LiH₃⁵⁺ as an irregular planar cluster: a lower bound from the local energy, built term by term

An electron moves around these fixed nuclei, with positions (x, y, z) in bohr:
  1: charge 3 at (−0.01, 0.03, 0)
  2: charge 1 at (0.21, −0.41, 0)
  3: charge 1 at (−0.38, −0.28, 0)
  4: charge 1 at (0.46, −0.17, 0)
E is the ground-state energy. In atomic units, without the constant repulsion between the nuclei, H = −∇²/2 + V, where V is the sum over the nuclei of −(charge)/(distance from the nucleus). Write Δ for ∇².
A variational calculation with many Gaussians gives E ≈ −10.321 (computed). The task is to prove a lower bound without a basis set.

Terms that are alike share a coefficient, and are written as sums:
  Σ is over all the nuclei
  Σ_A is over nucleus 1
  Σ_B is over nucleus 2
  Σ_C is over nucleus 3
  Σ_D is over nucleus 4
  Σ_K is over the pair (2, 4), 0.35 apart
  Σ_L is over the pair (1, 2), 0.49 apart
  Σ_M is over the pair (1, 3), 0.48 apart
  Σ_O is over the pair (2, 3), 0.60 apart
  Σ_T is over the triple (1, 2, 4)
Inside a sum, a, b and d are the electron's distances from the first, second and third nucleus. So |∇a| = 1 and Δa = 2/a, and c = ∇a·∇b is the cosine of the angle between the directions to the two nuclei. Also r² = x² + y² + z².

The local energy of φ = exp(−S) is
  W = Hφ/φ = V + ΔS/2 − |∇S|²/2.
For any state ψ, integration by parts gives ⟨ψ|H − W|ψ⟩ = ∫|∇ψ − ψ∇φ/φ|²/2 ≥ 0, so E ≥ inf W (Barta's inequality). Here S must be finite inside the region. It may have cusps, but no kink across a surface, which would add a delta function to W. W is concave in the coefficients of S, so optimizing them is a convex problem with one constraint for each configuration, and only a few constraints are active. Adding a multiple of f to S changes W at the rate Δf/2 − ∇S·∇f. It can raise the best bound by at most its coefficient times the sum of these rates, weighted by the active constraints' Lagrange multipliers. Limits are for ε → 0⁺. Where W diverges, the constraint is that its leading coefficient is not negative, and the rates are those of that coefficient. The rates use the printed coefficients. Multipliers and optimized values are only computed. The multipliers add up to 1, apart from those where W diverges, and negligible ones are left out. “Proved” means that W ≥ the bound was verified for all configurations by interval arithmetic on boxes, with 1/r as a coordinate far away, and with each pole bounded through its coefficient. Proved bounds are rounded down, and the gaps and their percentages come from the bounds and E as printed.

Start with S = α Σ_A(a) + β Σ_B(a) + γ Σ_C(a) + δ Σ_D(a), a product of orbitals on all the nuclei. W's poles at the nuclei must not be negative, so α ≥ 3, β ≥ 1, γ ≥ 1 and δ ≥ 1. But far away all the ∇a are parallel, so |∇S|² tends to at least 36, and the best bound is only −18. S needs each cusp only near its own nucleus.

Each new term comes from a scan of simple ones, with additive constants sized from the variational calculation. Every candidate in turn is added, with all the coefficients roughly optimized, and one is picked by how close its bound comes to the computed E, with a penalty for a long formula. The other candidates shown are sampled afterwards, favouring those that gain, but leaving out any that beat it or nearly tie. Pairs of the candidates shown are tried too, though some may be skipped. A pair is kept only if it looks clearly better than those tried that include the term picked and have no tiny coefficient. The search also tries dropping a term that it added earlier, or changing any additive constant in it. These tries are reported only when they are adopted.

Round 1. About 400 candidates are tried for a term ηf, including these:
  f = √(0.05 + r²), Δf = 3/√(0.05 + r²) − r²/((0.05 + r²)√(0.05 + r²)).
  f = Σ_L(ln(a² + b²)), Δf = Σ_L(12/(a² + b²) − 4a²/(a² + b²)² − 4b²/(a² + b²)² − 8abc/(a² + b²)²).
  f = Σ_O(1/(a + b)), Δf = Σ_O(−2/(a(a + b)²) − 2/(b(a + b)²) + 4(1 + c)/(a + b)³).
  f = x²y²/(0.2 + r²)³, Δf = 2x²/(0.2 + r²)³ + 2y²/(0.2 + r²)³ − 66x²y²/(0.2 + r²)⁴ + 48r²x²y²/(0.2 + r²)⁵.
  f = Σ_L((a − b)²/(a + b)²), Δf = Σ_L(4(a − b)/(a(a + b)²) − 4(a − b)/(b(a + b)²) + 4(1 − c)/(a + b)² − 4(a − b)²/(a(a + b)³) − 4(a − b)²/(b(a + b)³) + 12(1 + c)(a − b)²/(a + b)⁴).
  f = ln(5 Σ_A(exp(−2.5a)) + Σ_B(exp(−2.5a)) + Σ_C(exp(−2.5a)) + Σ_D(exp(−2.5a))).
With all the coefficients optimized again:
  f | best η | bound
  √(0.05 + r²) | −0.90 | −15.04
  Σ_L(ln(a² + b²)) | no gain (meaning under about 1% of what is left to gain)
  Σ_O(1/(a + b)) | −0.14 | −16.60
  x²y²/(0.2 + r²)³ | no gain
  Σ_L((a − b)²/(a + b)²) | −0.32 | −13.53
  ln(5 Σ_A(exp(−2.5a)) + Σ_B(exp(−2.5a)) + Σ_C(exp(−2.5a)) + Σ_D(exp(−2.5a))) | −1.1 | −10.63
Keep ln(5 Σ_A(exp(−2.5a)) + Σ_B(exp(−2.5a)) + Σ_C(exp(−2.5a)) + Σ_D(exp(−2.5a))), so that S = α Σ_A(a) + β Σ_B(a) + γ Σ_C(a) + δ Σ_D(a) + η ln(5 Σ_A(exp(−2.5a)) + Σ_B(exp(−2.5a)) + Σ_C(exp(−2.5a)) + Σ_D(exp(−2.5a))).
With η = −1.07, δ = 0.18, γ = 0.16, β = 0.25 and α = 0.84, E ≥ −10.65 is proved, which leaves a gap of 0.33 to the computed E.
At the optimum, the active constraints are:
  (1) (0.27, −0.26, 0.24), 0.29 from nucleus 2: multiplier 0.55
  (2) (−0.176, 0.156, 0), 0.21 from nucleus 1: multiplier 0.45

Round 2. About 360 candidates are tried for a term ζf, including these:
  f = Σ_A(a²/(1 + a)), Δf = Σ_A(6/(1 + a) − 6a/(1 + a)² + 2a²/(1 + a)³).
  f = Σ_C(√(0.5 + a²)), Δf = Σ_C(3/√(0.5 + a²) − a²/((0.5 + a²)√(0.5 + a²))).
  f = Σ_L(b/(1 + a)), Δf = Σ_L(2/(b(1 + a)) − 2b/(a(1 + a)²) − 2c/(1 + a)² + 2b/(1 + a)³).
  f = Σ_C(ln(1 + a)), Δf = Σ_C(2/(a(1 + a)) − 1/(1 + a)²).
With all the coefficients optimized again:
  f | rates at (1), (2) | weighted sum | best ζ | bound
  Σ_A(a²/(1 + a)) | −0.12, 0.89 | 0.33 | 0.31 | −10.57
  Σ_C(√(0.5 + a²)) | −0.30, 0.88 | 0.23 | 0.24 | −10.60
  Σ_L(b/(1 + a)) | 1.3, −2.6 | −0.46 | −0.39 | −10.52
  Σ_C(ln(1 + a)) | −0.64, 0.35 | −0.19 | −0.52 | −10.59
Keep Σ_L(b/(1 + a)), so that S = α Σ_A(a) + β Σ_B(a) + γ Σ_C(a) + δ Σ_D(a) + η ln(5 Σ_A(exp(−2.5a)) + Σ_B(exp(−2.5a)) + Σ_C(exp(−2.5a)) + Σ_D(exp(−2.5a))) + ζ Σ_L(b/(1 + a)).
With ζ = −0.4, η = −0.95, δ = 0.22, γ = 0.21, β = 0.57 and α = 0.88, E ≥ −10.524 is proved, which leaves a gap of 0.20.
At the optimum, the active constraints are:
  (1) (−0.21, 0.22, 0), 0.28 from nucleus 1: multiplier 0.56
  (2) (0.14, −0.21, 0.15), 0.26 from nucleus 2: multiplier 0.36
  (3) (0.56, −0.16, 0), 0.10 from nucleus 4: multiplier 0.07
  (4) (−0.35, 0.1, 0), 0.35 from nucleus 1: multiplier 0.01

Round 3. About 350 candidates are tried for a term κf, including these:
  f = ln(Σ(1/(1 + a))), for which, with m for the sum, ∇m = Σ((−1/(1 + a)²)∇a), Δm = Σ(2/(1 + a)³ − 2/(a(1 + a)²)) and Δf = Δm/m − |∇m|²/m².
  f = Σ_A(a²/(1 + a)).
  f = Σ_A(ln(1 + a)), Δf = Σ_A(2/(a(1 + a)) − 1/(1 + a)²).
  f = ln(0.7 Σ_A(exp(−2.5a)) + Σ_B(exp(−2.5a)) + Σ_C(exp(−2.5a)) + Σ_D(exp(−2.5a))).
  f = Σ_A(ln(0.1 + a)), Δf = Σ_A(2/(a(0.1 + a)) − 1/(0.1 + a)²).
With all the coefficients optimized again:
  f | rates at (1), (2), (3), (4) | weighted sum | best κ | bound
  ln(Σ(1/(1 + a))) | 0.958, −1.13, −0.869, 0.714 | 0.076 | 0.51 | −10.500
  Σ_A(a²/(1 + a)) | 0.39, 0.77, −0.98, 0.090 | 0.43 | 0.23 | −10.438
  Σ_A(ln(1 + a)) | −0.50, 0.31, −1.5, −0.80 | −0.28 | −0.44 | −10.428
  ln(0.7 Σ_A(exp(−2.5a)) + Σ_B(exp(−2.5a)) + Σ_C(exp(−2.5a)) + Σ_D(exp(−2.5a))) | 3.07, −3.68, −7.01, 1.90 | −0.077 | no gain
  Σ_A(ln(0.1 + a)) | −4.2, −0.96, −3.9, −4.1 | −3.0 | −0.013 | −10.482
Keep Σ_A(ln(1 + a)), so that S = α Σ_A(a) + β Σ_B(a) + γ Σ_C(a) + δ Σ_D(a) + η ln(5 Σ_A(exp(−2.5a)) + Σ_B(exp(−2.5a)) + Σ_C(exp(−2.5a)) + Σ_D(exp(−2.5a))) + ζ Σ_L(b/(1 + a)) + κ Σ_A(ln(1 + a)).
With κ = −0.43, ζ = −0.35, η = −1, δ = 0.2, γ = 0.196, β = 0.53 and α = 1.132, E ≥ −10.432 is proved, which leaves a gap of 0.11.
At the optimum, the active constraints are:
  (1) (0.17, −0.19, 0.2), 0.30 from nucleus 2: multiplier 0.45
  (2) (−0.51, 0.04, 0), 0.35 from nucleus 3: multiplier 0.41
  (3) (−0.01, 0.1, 0), 0.070 from nucleus 1: multiplier 0.07
  (4) (0.65, −0.2, 0), 0.19 from nucleus 4: multiplier 0.06
  (5) (−1/ε, 0.1/ε, 0), far away: multiplier 0.01

Round 4. About 330 candidates are tried for a term νf, including these:
  f = Σ_M(ln(0.5 + ab)), Δf = Σ_M(2a/(b(0.5 + ab)) + 2b/(a(0.5 + ab)) + 2c/(0.5 + ab) − a²/(0.5 + ab)² − b²/(0.5 + ab)² − 2abc/(0.5 + ab)²).
  f = Σ_M(ln(a + b)), Δf = Σ_M(2/(a(a + b)) + 2/(b(a + b)) − 2(1 + c)/(a + b)²).
  f = Σ_C(ln(0.2 + a²)), Δf = Σ_C(6/(0.2 + a²) − 4a²/(0.2 + a²)²).
  f = Σ_C(ln(0.5 + a²)), Δf = Σ_C(6/(0.5 + a²) − 4a²/(0.5 + a²)²).
With all the coefficients optimized again:
  f | rates at (1), (2), (3), (4), (5) | weighted sum | best ν | bound
  Σ_M(ln(0.5 + ab)) | 0.36, −0.40, 11, −4.0, 0 | 0.53 | 0.028 | −10.419
  Σ_M(ln(a + b)) | −1.4, −3.2, 12, −3.8, 0 | −1.3 | −0.019 | −10.413
  Σ_C(ln(0.2 + a²)) | −0.43, 2.1, −1.8, −5.3, 0 | 0.22 | 0.027 | −10.425
  Σ_C(ln(0.5 + a²)) | 0.25, 1.6, −0.52, −4.1, 0 | 0.49 | 0.061 | −10.403
Keep Σ_C(ln(0.5 + a²)), so that S = α Σ_A(a) + β Σ_B(a) + γ Σ_C(a) + δ Σ_D(a) + η ln(5 Σ_A(exp(−2.5a)) + Σ_B(exp(−2.5a)) + Σ_C(exp(−2.5a)) + Σ_D(exp(−2.5a))) + ζ Σ_L(b/(1 + a)) + κ Σ_A(ln(1 + a)) + ν Σ_C(ln(0.5 + a²)).
With ν = 0.06, κ = −0.44, ζ = −0.36, η = −1.01, δ = 0.22, γ = 0.12, β = 0.525 and α = 1.114, E ≥ −10.406 is proved, which leaves a gap of 0.085.
At the optimum, the active constraints are:
  (1) (0.24, −0.19, 0.26), 0.34 from nuclei 2 and 4: multiplier 0.37
  (2) (−0.55, 0.24, 0), 0.55 from nucleus 3: multiplier 0.26
  (3) (0.06, −0.2, 0.11), 0.26 from nucleus 1: multiplier 0.14
  (4) (−0.42, −0.1, 0), 0.18 from nucleus 3: multiplier 0.11
  (5) (−0.01, 0.1, 0), 0.070 from nucleus 1: multiplier 0.07
  (6) (0.68, −0.21, 0), 0.22 from nucleus 4: multiplier 0.05

Round 5. About 320 candidates are tried for a term τf, including these:
  f = Σ_L(b/(0.3 + a)), Δf = Σ_L(2/(b(0.3 + a)) − 2b/(a(0.3 + a)²) − 2c/(0.3 + a)² + 2b/(0.3 + a)³).
  f = Σ_T(ln(a + b + d)).
  f = x²/(0.5 + r²), Δf = 2/(0.5 + r²) − 14x²/(0.5 + r²)² + 8r²x²/(0.5 + r²)³.
  f = Σ_D(ln(0.2 + a²)), Δf = Σ_D(6/(0.2 + a²) − 4a²/(0.2 + a²)²).
  f = Σ_K(a/(a + b)), Δf = Σ_K(2/(a(a + b)) − 2(2 + c)/(a + b)² − 2a/(b(a + b)²) + 4a(1 + c)/(a + b)³).
  f = Σ_O((a − b)²/(a + b)²), Δf = Σ_O(4(a − b)/(a(a + b)²) − 4(a − b)/(b(a + b)²) + 4(1 − c)/(a + b)² − 4(a − b)²/(a(a + b)³) − 4(a − b)²/(b(a + b)³) + 12(1 + c)(a − b)²/(a + b)⁴).
With all the coefficients optimized again:
  f | rates at (1), (2), (3), (4), (5), (6) | weighted sum | best τ | bound
  Σ_L(b/(0.3 + a)) | 2.8, −0.20, 10, −0.77, −43, −0.43 | −0.73 | −0.0082 | −10.399
  Σ_T(ln(a + b + d)) | 0.514, −3.72, 7.05, −3.32, 4.73, −4.37 | −0.043 | no gain
  x²/(0.5 + r²) | −0.024, −3.5, 1.7, −3.8, 2.0, −4.1 | −1.2 | −0.014 | −10.391
  Σ_D(ln(0.2 + a²)) | 4.8, −5.3, 5.1, −4.6, −0.77, 3.2 | 0.71 | 0.030 | −10.384
  Σ_K(a/(a + b)) | −0.35, −0.055, 1.9, −0.052, −0.66, 0.29 | 0.085 | no gain
  Σ_O((a − b)²/(a + b)²) | 0.47, 0.30, 2.4, −5.1, 1.0, 0.65 | 0.13 | no gain
Keep Σ_D(ln(0.2 + a²)), so that S = α Σ_A(a) + β Σ_B(a) + γ Σ_C(a) + δ Σ_D(a) + η ln(5 Σ_A(exp(−2.5a)) + Σ_B(exp(−2.5a)) + Σ_C(exp(−2.5a)) + Σ_D(exp(−2.5a))) + ζ Σ_L(b/(1 + a)) + κ Σ_A(ln(1 + a)) + ν Σ_C(ln(0.5 + a²)) + τ Σ_D(ln(0.2 + a²)).
With τ = 0.03, ν = 0.06, κ = −0.47, ζ = −0.38, η = −1.003, δ = 0.15, γ = 0.123, β = 0.545 and α = 1.148, E ≥ −10.387 is proved, which leaves a gap of 0.066.

So far, S = 1.148 Σ_A(a) + 0.545 Σ_B(a) + 0.123 Σ_C(a) + 0.15 Σ_D(a) − 1.003 ln(5 Σ_A(exp(−2.5a)) + Σ_B(exp(−2.5a)) + Σ_C(exp(−2.5a)) + Σ_D(exp(−2.5a))) − 0.38 Σ_L(b/(1 + a)) − 0.47 Σ_A(ln(1 + a)) + 0.06 Σ_C(ln(0.5 + a²)) + 0.03 Σ_D(ln(0.2 + a²))
gives E ≥ −10.387. The gap is 0.64% of the binding energy, −E.

The search went further. Those steps are left out, as each gained little or was not proved, but they did lead to a better bound. The best one proved is E ≥ −10.38, which leaves a gap of 0.059, and comes from
  S = 1.1502 Σ_A(a) + 0.5312 Σ_B(a) + 0.133 Σ_C(a) + 0.163 Σ_D(a) − 0.99 ln(5 Σ_A(exp(−2.5a)) + Σ_B(exp(−2.5a)) + Σ_C(exp(−2.5a)) + Σ_D(exp(−2.5a))) − 0.37 Σ_L(b/(1 + a)) − 0.45 Σ_A(ln(1 + a)) + 0.06 Σ_C(ln(0.5 + a²)) + 0.03 Σ_D(ln(0.2 + a²)) − 0.03 Σ_L((a − b)⁴).